From DG towards DQG, one inequality at a time: quartet CoF⁺, (9e, 7o)

The bond length is set to 1.69 Å. H is the Coulomb Hamiltonian of 9 electrons in the 7 natural orbitals of a ⁴B₁ CASSCF/def2-SVP solution, with 13 inner orbitals (7 a₁, 3 b₁, 3 b₂) kept full. This finite model is defined by its integrals in double precision, and its lower bounds say nothing about the continuum.

Orbitals (C2v labels; main atomic weights; outer means beyond the valence shells):
1 (a₁): σ on F; F 2p 79%, F 2s 9%
2 (a₁): Co 3dδ
3 (b₁): Co 3dπ
4 (a₂): Co 3dδ
5 (b₂): Co 3dπ
6 (a₁): Co 3dσ
7 (a₁): partly outer σ

The determinant Φ with occupations |2221110⟩ and unpaired spins up lies at −1480.2836 hartree. E is H's lowest quartet eigenvalue, in millihartree (mEh) from there, and −E will be called the correlation energy. Starting from the DG lower bound, how much does each short violated inequality of type Q buy?

Energy bounds are rounded outwards (lower ones down, upper ones up). The gaps and percentages that follow come from the printed numbers.

⟨H⟩ is linear in the one- and two-electron density matrices (the moments), so its minimum under conditions that every state obeys is a lower bound, here certified in interval arithmetic. The minimizing moments are called the optimum. With annihilators a, occupations n = a†a and their total N, ⟨B†B⟩ ≥ 0 for any linear combination B of monomials aa (D), a†a† (Q) or a†a (G). With S_z = S = 3/2, the sum rules are ⟨X(N↑ − 6)⟩ = ⟨X(N↓ − 3)⟩ = ⟨XS₊⟩ = 0 for X = 1 or a†a.

Full CI (60 ⁴B₁ functions) gives a state Ψ with the leading weights |2221110⟩ 0.496, |2112210⟩ 0.496, |0221112⟩ 0.0032, |0112212⟩ 0.0032, |0221121⟩ 0.00045, |0112221⟩ 0.00045 and occupations 1.985, 1.500, 1.500, 1.500, 1.500, 1.000, 0.014. With such a weight, Φ may lie well above the Hartree–Fock determinant, which would make relative gaps look smaller. Another quartet has practically the same energy, so an optimum may resemble a mixture of states more than Ψ. Ψ proves E ≤ −34.3318 and is numerically exact, so a lower bound's gap to that is its own slack. DG gives E ≥ −34.6963, a gap of 1.1% of the correlation energy, and DQG gives E ≥ −34.5112 (0.52%, in 0.7 s). Each step below finds a few monomials that expose a violation in the last optimum, imposes the condition on all their combinations (a small block of its matrix), and minimizes again. Progress is given as a share of the way from DG to DQG. Moments are uncertified, and those of the DG optimum include the occupations 1.985, 1.498, 1.500, 1.498, 1.500, 1.004, 0.015.

Step 1. The optimum violates Q on orbitals 1 [σ on F], 2 [Co 3dδ], 3 [Co 3dπ], 4 [Co 3dδ] and 5 [Co 3dπ]. Take B₁ = a†₄↓a†₅↓, B₂ = a†₂↓a†₃↓ and B₃ = a†₁↓a†₃↓.
rounded mean of | Ψ | DG
B₁†B₁ = (1−n₄↓)(1−n₅↓) = 1 − n₄↓ − n₅↓ + n₄↓n₅↓ | 0.5000 | 0.2493
B₂†B₂ = (1−n₂↓)(1−n₃↓) = 1 − n₂↓ − n₃↓ + n₂↓n₃↓ | 0.5000 | 0.2492
B₃†B₃ = (1−n₁↓)(1−n₃↓) = 1 − n₁↓ − n₃↓ + n₁↓n₃↓ | 0.0038 | 0.0012
B₁†B₂ = a₅↓a₄↓a†₂↓a†₃↓ = a†₂↓a†₃↓a₅↓a₄↓ | 0.5000 | 0.2422
B₁†B₃ = a₅↓a₄↓a†₁↓a†₃↓ = a†₁↓a†₃↓a₅↓a₄↓ | 0.0000 | −0.0054
B₂†B₃ = −(1 − n₃↓)a†₁↓a₂↓ | 0.0000 | 0.0053
For B = B₁ − B₂ + 2B₃, the last column gives ⟨B†B⟩ = 0.2493 + 0.2492 + 4×0.0012 − 2×0.2422 − 4×0.0054 − 4×0.0053 = −0.0239, against 0.0152 in Ψ. Then E ≥ −34.6732, up by 0.0231, and 12% of the way.

Step 2. The optimum violates Q on orbitals 1 [σ on F], 2 [Co 3dδ], 3 [Co 3dπ], 4 [Co 3dδ] and 5 [Co 3dπ]. Take B₁ = a†₃↓a†₄↓, B₂ = a†₂↓a†₅↓ and B₃ = a†₁↓a†₅↓.
rounded mean of | Ψ | after step 1
B₁†B₁ = (1−n₃↓)(1−n₄↓) = 1 − n₃↓ − n₄↓ + n₃↓n₄↓ | 0.0000 | 0.1307
B₂†B₂ = (1−n₂↓)(1−n₅↓) = 1 − n₂↓ − n₅↓ + n₂↓n₅↓ | 0.0000 | 0.1283
B₃†B₃ = (1−n₁↓)(1−n₅↓) = 1 − n₁↓ − n₅↓ + n₁↓n₅↓ | 0.0038 | 0.0006
B₁†B₂ = a₄↓a₃↓a†₂↓a†₅↓ = a†₂↓a†₅↓a₄↓a₃↓ | 0.0000 | 0.1240
B₁†B₃ = a₄↓a₃↓a†₁↓a†₅↓ = a†₁↓a†₅↓a₄↓a₃↓ | 0.0000 | 0.0058
B₂†B₃ = −(1 − n₅↓)a†₁↓a₂↓ | 0.0000 | −0.0057
For B = B₁ − B₂ − B₃, the last column gives ⟨B†B⟩ = 0.1307 + 0.1283 + 0.0006 − 2×0.1240 − 2×0.0058 − 2×0.0057 = −0.0114, against 0.0038 in Ψ. Then E ≥ −34.6094, up by 0.0638, and 47% of the way.

Step 3. The optimum violates Q on orbitals 1 [σ on F], 3 [Co 3dπ] and 7 [partly outer σ]. Take B₁ = a†₇↑a†₇↓, B₂ = a†₁↑a†₁↓ and B₃ = a†₃↑a†₃↓.
rounded mean of | Ψ | after step 2
B₁†B₁ = (1−n₇↑)(1−n₇↓) = 1 − n₇↑ − n₇↓ + n₇↑n₇↓ | 0.99228 | 0.99193
B₂†B₂ = (1−n₁↑)(1−n₁↓) = 1 − n₁↑ − n₁↓ + n₁↑n₁↓ | 0.00725 | 0.00732
B₃†B₃ = (1−n₃↑)(1−n₃↓) = 1 − n₃↑ − n₃↓ + n₃↑n₃↓ | 0.00000 | −0.00001
B₁†B₂ = a₇↓a₇↑a†₁↑a†₁↓ = a†₁↑a†₁↓a₇↓a₇↑ | −0.07940 | −0.07967
B₁†B₃ = a₇↓a₇↑a†₃↑a†₃↓ = a†₃↑a†₃↓a₇↓a₇↑ | −0.00099 | −0.00380
B₂†B₃ = a₁↓a₁↑a†₃↑a†₃↓ = a†₃↑a†₃↓a₁↓a₁↑ | 0.00008 | −0.00016
The last column's −0.00001 for B₃ is already impossible, and the cross terms make it worse. For B = B₁ + 9B₂ + 21B₃, ⟨B†B⟩ = 0.99193 + 81×0.00732 − 441×0.00001 − 18×0.07967 − 42×0.00380 − 378×0.00016 = −0.07370, against 0.13899 in Ψ. Then E ≥ −34.6082, up by 0.0012, and 48% of the way.

Step 4. The optimum violates Q on orbitals 1 [σ on F], 5 [Co 3dπ] and 7 [partly outer σ]. Take B₁ = a†₇↑a†₇↓, B₂ = a†₁↑a†₁↓ and B₃ = a†₅↑a†₅↓.
rounded mean of | Ψ | after step 3
B₁†B₁ = (1−n₇↑)(1−n₇↓) = 1 − n₇↑ − n₇↓ + n₇↑n₇↓ | 0.99228 | 0.99194
B₂†B₂ = (1−n₁↑)(1−n₁↓) = 1 − n₁↑ − n₁↓ + n₁↑n₁↓ | 0.00725 | 0.00732
B₃†B₃ = (1−n₅↑)(1−n₅↓) = 1 − n₅↑ − n₅↓ + n₅↑n₅↓ | 0.00000 | 0.00000
B₁†B₂ = a₇↓a₇↑a†₁↑a†₁↓ = a†₁↑a†₁↓a₇↓a₇↑ | −0.07940 | −0.07966
B₁†B₃ = a₇↓a₇↑a†₅↑a†₅↓ = a†₅↑a†₅↓a₇↓a₇↑ | −0.00099 | −0.00380
B₂†B₃ = a₁↓a₁↑a†₅↑a†₅↓ = a†₅↑a†₅↓a₁↓a₁↑ | 0.00008 | −0.00017
For B = B₁ + 9B₂ + 21B₃, the last column gives ⟨B†B⟩ = 0.99194 + 81×0.00732 + 441×0.00000 − 18×0.07966 − 42×0.00380 − 378×0.00017 = −0.07288, against 0.13899 in Ψ. Then E ≥ −34.6067, up by 0.0015, and 48% of the way.

Step 5. The optimum violates Q on orbitals 1 [σ on F] and 7 [partly outer σ]. For B = a†₁↑a†₇↑, B†B = (1−n₁↑)(1−n₇↑) = 1 − n₁↑ − n₇↑ + n₁↑n₇↑ has the rounded mean 0.00000 in Ψ, but −0.00008 in that optimum. Then E ≥ −34.5808, up by 0.0259, and 62% of the way.

Step 6. The optimum violates Q on orbitals 1 [σ on F], 3 [Co 3dπ], 6 [Co 3dσ] and 7 [partly outer σ]. Take B₁ = a†₁↑a†₆↓, B₂ = a†₁↑a†₇↓ and B₃ = a†₃↑a†₃↓.
rounded mean of | Ψ | after step 5
B₁†B₁ = (1−n₁↑)(1−n₆↓) = 1 − n₁↑ − n₆↓ + n₁↑n₆↓ | 0.00636 | 0.00632
B₂†B₂ = (1−n₁↑)(1−n₇↓) = 1 − n₁↑ − n₇↓ + n₁↑n₇↓ | 0.00091 | 0.00104
B₃†B₃ = (1−n₃↑)(1−n₃↓) = 1 − n₃↑ − n₃↓ + n₃↑n₃↓ | 0.00000 | 0.00002
B₁†B₂ = −(1 − n₁↑)a†₇↓a₆↓ | −0.00239 | −0.00256
B₁†B₃ = a₆↓a₁↑a†₃↑a†₃↓ = a†₃↑a†₃↓a₆↓a₁↑ | 0.00001 | 0.00045
B₂†B₃ = a₇↓a₁↑a†₃↑a†₃↓ = a†₃↑a†₃↓a₇↓a₁↑ | 0.00000 | 0.00000
For B = B₁ + 2B₂ − 2B₃, the last column gives ⟨B†B⟩ = 0.00632 + 4×0.00104 + 4×0.00002 − 4×0.00256 − 4×0.00045 − 8×0.00000 = −0.00148, against 0.00040 in Ψ. Then E ≥ −34.5802, up by 0.0006, and 63% of the way.

Step 7. The optimum violates Q on orbitals 1 [σ on F], 5 [Co 3dπ], 6 [Co 3dσ] and 7 [partly outer σ]. Take B₁ = a†₁↑a†₆↓, B₂ = a†₁↑a†₇↓ and B₃ = a†₅↑a†₅↓.
rounded mean of | Ψ | after step 6
B₁†B₁ = (1−n₁↑)(1−n₆↓) = 1 − n₁↑ − n₆↓ + n₁↑n₆↓ | 0.00636 | 0.00633
B₂†B₂ = (1−n₁↑)(1−n₇↓) = 1 − n₁↑ − n₇↓ + n₁↑n₇↓ | 0.00091 | 0.00104
B₃†B₃ = (1−n₅↑)(1−n₅↓) = 1 − n₅↑ − n₅↓ + n₅↑n₅↓ | 0.00000 | 0.00002
B₁†B₂ = −(1 − n₁↑)a†₇↓a₆↓ | −0.00239 | −0.00256
B₁†B₃ = a₆↓a₁↑a†₅↑a†₅↓ = a†₅↑a†₅↓a₆↓a₁↑ | 0.00001 | 0.00048
B₂†B₃ = a₇↓a₁↑a†₅↑a†₅↓ = a†₅↑a†₅↓a₇↓a₁↑ | 0.00000 | 0.00000
For B = B₁ + 2B₂ − 2B₃, the last column gives ⟨B†B⟩ = 0.00633 + 4×0.00104 + 4×0.00002 − 4×0.00256 − 4×0.00048 − 8×0.00000 = −0.00159, against 0.00040 in Ψ. Then E ≥ −34.5793, up by 0.0009, and 63% of the way.

Step 8. The optimum violates Q on orbitals 1 [σ on F] and 6 [Co 3dσ]. Take B₁ = a†₁↑a†₆↓ and B₂ = a†₆↑a†₆↓.
rounded mean of | Ψ | after step 7
B₁†B₁ = (1−n₁↑)(1−n₆↓) = 1 − n₁↑ − n₆↓ + n₁↑n₆↓ | 0.00636 | 0.00633
B₂†B₂ = (1−n₆↑)(1−n₆↓) = 1 − n₆↑ − n₆↓ + n₆↑n₆↓ | 0.00042 | 0.00037
B₁†B₂ = −(1 − n₆↓)a†₆↑a₁↑ | −0.00162 | −0.00167
In the last column the cross term's size exceeds the Cauchy–Schwarz limit √(0.00633×0.00037) = 0.00153. For B = B₁ + 4B₂, ⟨B†B⟩ = 0.00633 + 16×0.00037 − 8×0.00167 = −0.00111, against 0.00012 in Ψ. Then E ≥ −34.5777, up by 0.0016, and 64% of the way.

Step 9. The optimum violates Q on orbitals 1 [σ on F], 6 [Co 3dσ] and 7 [partly outer σ]. Take B₁ = a†₇↑a†₇↓, B₂ = a†₆↓a†₇↑ and B₃ = a†₁↑a†₁↓.
rounded mean of | Ψ | after step 8
B₁†B₁ = (1−n₇↑)(1−n₇↓) = 1 − n₇↑ − n₇↓ + n₇↑n₇↓ | 0.99228 | 0.99199
B₂†B₂ = (1−n₆↓)(1−n₇↑) = 1 − n₆↓ − n₇↑ + n₆↓n₇↑ | 0.99229 | 0.99107
B₃†B₃ = (1−n₁↑)(1−n₁↓) = 1 − n₁↑ − n₁↓ + n₁↑n₁↓ | 0.00725 | 0.00738
B₁†B₂ = (1 − n₇↑)a†₆↓a₇↓ | 0.00000 | −0.00003
B₁†B₃ = a₇↓a₇↑a†₁↑a†₁↓ = a†₁↑a†₁↓a₇↓a₇↑ | −0.07940 | −0.07977
B₂†B₃ = a₇↑a₆↓a†₁↑a†₁↓ = a†₁↑a†₁↓a₇↑a₆↓ | 0.02989 | 0.03190
For B = 5B₁ − 2B₂ + 59B₃, the last column gives ⟨B†B⟩ = 25×0.99199 + 4×0.99107 + 3481×0.00738 + 20×0.00003 − 590×0.07977 − 236×0.03190 = −0.13829, against 0.11337 in Ψ. Then E ≥ −34.5483, up by 0.0294, and 80% of the way.

Step 10. The optimum violates Q on orbitals 1 [σ on F], 3 [Co 3dπ] and 7 [partly outer σ]. Take B₁ = a†₃↑a†₃↓ and B₂ = a†₁↓a†₇↑.
rounded mean of | Ψ | after step 9
B₁†B₁ = (1−n₃↑)(1−n₃↓) = 1 − n₃↑ − n₃↓ + n₃↑n₃↓ | 0.000002 | 0.000016
B₂†B₂ = (1−n₁↓)(1−n₇↑) = 1 − n₁↓ − n₇↑ + n₁↓n₇↑ | 0.000012 | −0.000010
B₁†B₂ = a₃↓a₃↑a†₁↓a†₇↑ = a†₁↓a†₇↑a₃↓a₃↑ | 0.000003 | 0.000036
The last column's −0.000010 for B₂ is already impossible, and the cross term makes it worse. For B = B₁ − B₂, ⟨B†B⟩ = 0.000016 − 0.000010 − 2×0.000036 = −0.000066, against 0.000008 in Ψ. Then E ≥ −34.5475, up by 0.0008, and 80% of the way.

Some later steps, taken in the same way:
step | type | the block's lowest eigenvalue | E ≥ | of the way | gap over −E
15 | Q | −0.000027 | −34.5425 | 83% | 0.61%
20 | Q | −0.000029 | −34.5399 | 84% | 0.61%
30 | Q | −0.000008 | −34.5356 | 87% | 0.59%
40 | Q | −0.000010 | −34.5278 | 91% | 0.57%

At step 10, withdrawing the block of step 1, 2, 3, 4, 5, 6, 7, 8, 9 or 10 would cost 0.0540, 0.0540, 0.0004, 0.0004, 0.0043, 0.0001, 0.0001, 0.0018, 0.0275 or 0.0008 mEh. After step 40, the whole matrix still has an eigenvalue of −0.00013 in Q.